Building Bazley's bound for ¹Σg⁺, ³Σu⁺ and ¹Σu⁺ in Li₂⁴⁺ beside two charges −1/2 (line, R = 0.8 bohr)

Two electrons move in the continuum around fixed point charges: Li(1), X(1), X(2) and Li(2) lie on a line in that order, with spacing R, where R = 0.8. In atomic units Ĥ = h₁ + h₂ + 1/r₁₂, with h = −∇²/2 − 3/r_Li(1) + (1/2)/r_X(1) + (1/2)/r_X(2) − 3/r_Li(2). Energies omit the Coulomb energy among the centres, −2·(3/2)/0.8 + (1/4)/0.8 − 2·(3/2)/1.6 + 9/2.4 = −1.5625. The point group is D∞h, of whose rotations about the z axis only multiples of 45° are used to sort the states. In each of the sectors ¹Σg⁺ (totally symmetric), ³Σu⁺ (transforming like z) and ¹Σu⁺, the levels are E₀ ≤ E₁ ≤ …, with each multiplet counted once. Which configurations carry the lower bound on E₀?

Bounds are rounded outwards (lower ones down, upper ones up), and M's diagonal is rounded up with a margin. Gaps and percentages come from the printed numbers.

The states of h below −0.63 are counted by the eigenvalues above 1 of its Birman–Schwinger kernel. Expanding that in 2024 Sturmians, with a bound on the rest, shows that eigenvalue number 28 is at most 0.988, so there are only 27: 5×σg + 4×σu + 3×πu + 2×πg + 2×δg + δu + φu. Gaussian orbitals |i⟩ approximate those, and 2×σu + πu + 2×σg + πg more, marked °, allow for correlation. Bounds on their residuals prove h ≥ Σ eᵢ|i⟩⟨i| − 0.63(1 − P), where P projects on all 35. These are the main ones used below, with their radius about the centre of |charge|, their mean inverse distance from each kind of centre (which shows where they sit) and their e:

orbital | √⟨r²⟩ | ⟨1/r_Li(1)⟩ | ⟨1/r_X(1)⟩ | e
1σg | 1.34 | 1.68 | 0.91 | −4.859
1σu | 1.35 | 1.71 | 0.90 | −4.813
2σg | 1.71 | 0.68 | 0.78 | −1.835
3σg | 2.7 | 0.53 | 0.52 | −1.554
2σu | 2.8 | 0.53 | 0.43 | −1.508
4σg | 3.7 | 0.37 | 0.38 | −0.956
5σg | 4.8 | 0.29 | 0.30 | −0.826
5σu° | 2.2 | 0.99 | 0.84 | −0.416
6σg° | 2.3 | 1.47 | 0.74 | −0.398
7σg° | 2.7 | 1.02 | 0.69 | −0.155
6σu° | 2.6 | 1.54 | 0.66 | −0.043

Without repulsion a configuration has its bare energy, the sum of its e. A state with an electron outside P is only known to lie above −4.859 − 0.63 = −5.489, a ceiling on every bound from these orbitals. Bazley's projection restores part of the repulsion: by Cauchy–Schwarz, 1/r₁₂ is at least the operator that is (Q r₁₂ Q)⁻¹ on a set Q of configurations and 0 elsewhere, so that replacement lowers every level. A bound is set either by an eigenvalue of the matrix inside Q or by something left outside. Q starts from the lowest configuration. Each later step adds the lowest one outside if that holds the bound down, and otherwise the one that gains most at that step. The first few give a certificate: with their bare energies D on a diagonal and a rounded matrix M ≥ Q r₁₂ Q, completing squares in D + M⁻¹ − x leaves as many negative ones as there are eigenvalues below x. That is done with the exact M⁻¹ and shown rounded, without terms under 0.0005, and rounding M and x can leave it a little below the table's row for the same configurations. The conclusions use each table's last row, and not these short certificates.

¹Σg⁺ has 7·8/2 (σg⊗σg) + 6·7/2 (σu⊗σu) + 4·5/2 (πu⊗πu) + 3·4/2 (πg⊗πg) + 2·3/2 (δg⊗δg) + 1·2/2 (δu⊗δu) + 1·2/2 (φu⊗φu) = 70 configurations. From above, 128 correlated Gaussians give −9.2596, which leaves 0.4584 to recover from bare (1σg)².

added to Q | its bare energy | bound set by | E₀ ≥ | recovered
(1σg)² | −4.859 − 4.859 = −9.718 | (1σu)² | −9.626 | 20.1%
(1σu)² | −4.813 − 4.813 = −9.626 | Q's matrix | −9.277 | 96.2%
1σg 3σg | −4.859 − 1.554 = −6.413 | Q's matrix | −9.274 | 96.9%
1σg 7σg° | −4.859 − 0.155 = −5.014 | Q's matrix | −9.271 | 97.5%
1σg 5σg | −4.859 − 0.826 = −5.685 | Q's matrix | −9.269 | 97.9%
1σg 2σg | −4.859 − 1.835 = −6.694 | Q's matrix | −9.268 | 98.2%
1σu 5σu° | −4.813 − 0.416 = −5.229 | Q's matrix | −9.267 | 98.4%
all 70 |  | Q's matrix | −9.265 | 98.8%

For the first three, with x = −9.274:

rows of M | rows of M⁻¹, to four decimals | diagonal of D + M⁻¹ − x
1.624  −0.888  −0.224 | 0.8839  0.4768  0.0542 | 0.4399
−0.888  1.634  0.109 | 0.4768  0.8708  0.0044 | 0.5188
−0.224  0.109  2.695 | 0.0542  0.0044  0.3754 | 3.2364

The quadratic form is about 3.236(v₃ + 0.017v₁ + 0.001v₂)² + 0.519(v₂ + 0.919v₁)² + 0.0010v₁². Outside Q nothing is below 1σg 2σg at −6.694, so E₀ ≥ −9.274. Ignoring everything outside Q, (1σg)² alone, with its own ⟨r₁₂⟩, would give the false −9.718 + 1/1.623 ≈ −9.102. Using only M's diagonal would give −9.102, which is 0.1576 above the upper bound.

³Σu⁺ has 7·6 (σg⊗σu) + 4·3 (πu⊗πg) + 2·1 (δg⊗δu) = 56 configurations. From above, 128 correlated Gaussians give −9.2577, which leaves 0.4143 to recover from bare 1σg 1σu.

added to Q | its bare energy | bound set by | E₀ ≥ | recovered
1σg 1σu | −4.859 − 4.813 = −9.672 | Q's matrix | −9.275 | 95.8%
1σu 3σg | −4.813 − 1.554 = −6.367 | Q's matrix | −9.272 | 96.5%
1σu 7σg° | −4.813 − 0.155 = −4.968 | Q's matrix | −9.270 | 97.0%
1σu 2σg | −4.813 − 1.835 = −6.648 | Q's matrix | −9.268 | 97.5%
1σu 5σg | −4.813 − 0.826 = −5.639 | Q's matrix | −9.267 | 97.8%
1σg 5σu° | −4.859 − 0.416 = −5.275 | Q's matrix | −9.266 | 98.0%
1σg 2σu | −4.859 − 1.508 = −6.367 | Q's matrix | −9.265 | 98.2%
all 56 |  | Q's matrix | −9.263 | 98.7%

For the first three, with x = −9.273:

rows of M | rows of M⁻¹, to four decimals | diagonal of D + M⁻¹ − x
2.53  −0.23  −0.17 | 0.4007  0.0368  0.0314 | 0.0017
−0.23  2.75  −0.29 | 0.0368  0.3715  0.0454 | 3.2775
−0.17  −0.29  2.51 | 0.0314  0.0454  0.4058 | 4.7108

The quadratic form is about 4.711(v₃ + 0.007v₁ + 0.010v₂)² + 3.277(v₂ + 0.011v₁)² + 0.0011v₁². Outside Q nothing is below 1σu 2σg at −6.648, so E₀ ≥ −9.273, against the table's −9.270.

¹Σu⁺ has 7·6 (σg⊗σu) + 4·3 (πu⊗πg) + 2·1 (δg⊗δu) = 56 configurations. From above, 256 correlated Gaussians give −7.9770, which leaves 1.6950 to recover from bare 1σg 1σu.

added to Q | its bare energy | bound set by | E₀ ≥ | recovered
1σg 1σu | −4.859 − 4.813 = −9.672 | Q's matrix | −8.322 | 79.6%
1σu 2σg | −4.813 − 1.835 = −6.648 | Q's matrix | −8.302 | 80.8%
1σu 6σg° | −4.813 − 0.398 = −5.211 | Q's matrix | −8.290 | 81.5%
1σg 6σu° | −4.859 − 0.043 = −4.902 | Q's matrix | −8.274 | 82.5%
1σg 2σu | −4.859 − 1.508 = −6.367 | Q's matrix | −8.257 | 83.5%
1σu 4σg | −4.813 − 0.956 = −5.769 | Q's matrix | −8.242 | 84.4%
1σg 5σu° | −4.859 − 0.416 = −5.275 | Q's matrix | −8.230 | 85.1%
all 56 |  | Q's matrix | −8.131 | 90.9%

For the first three, with x = −8.292:

rows of M | rows of M⁻¹, to four decimals | diagonal of D + M⁻¹ − x
0.741  −0.166  −0.116 | 1.3902  0.1233  0.0830 | 0.0102
−0.166  2.001  −0.193 | 0.1233  0.5149  0.0510 | 2.1589
−0.116  −0.193  2.229 | 0.0830  0.0510  0.4574 | 3.5384

The quadratic form is about 3.538(v₃ + 0.023v₁ + 0.014v₂)² + 2.158(v₂ + 0.057v₁)² + 0.0013v₁². Outside Q nothing is below 1σg 2σu at −6.367, so E₀ ≥ −8.292, against the table's −8.290.

Taking out of the full Q every configuration with an orbital of one symmetry lowers the bounds by:

orbitals | ¹Σg⁺ | ³Σu⁺ | ¹Σu⁺
σg | 0.453 (to bare (1σg)²) | 0.409 (to bare 1σg 1σu) | 1.541 (to bare 1σg 1σu)
σu | 0.361 (to bare (1σu)²) | 0.409 (to bare 1σg 1σu) | 1.541 (to bare 1σg 1σu)
πu | 0.001 | under 0.001 | 0.031
πg | under 0.001 | under 0.001 | 0.031
δg | under 0.001 | under 0.001 | under 0.001
δu | under 0.001 | under 0.001 | under 0.001
φu | under 0.001 | unused | unused

The full bounds took 35 s. In the vector that attains each (uncertified), the slack comes from the projected repulsion and from replacing h by e. Those two parts reach from the unrounded bound up to that vector's own true energy, and so need not add up to the gap to the Gaussians' upper bound. That gap is also given relative to the ionization energy (the ion's ground energy, from a separate trial function, less this level's upper bound: −4.857 + 9.259 = 4.402 for ¹Σg⁺, −4.857 + 9.257 = 4.400 for ³Σu⁺, −4.857 + 7.977 = 3.120 for ¹Σu⁺).

sector | leading weights | true − projected repulsion | ⟨h₁ + h₂⟩ − bare | gap
¹Σg⁺ | (1σg)² 0.544, (1σu)² 0.455, 1σg 3σg 0.00016 | 0.4113 − 0.4099 = 0.0014 | 0.0039 | 0.0054 (0.12%)
³Σu⁺ | 1σg 1σu 0.999, 1σu 3σg 0.00012, 1σu 2σg 0.00010 | 0.4091 − 0.4078 = 0.0013 | 0.0039 | 0.0053 (0.12%)
¹Σu⁺ | 1σg 1σu 0.977, 1σu 2σg 0.0077, 1σg 2σu 0.0043 | 1.6082 − 1.4541 = 0.1541 | 0.0215 | 0.1540 (4.9%)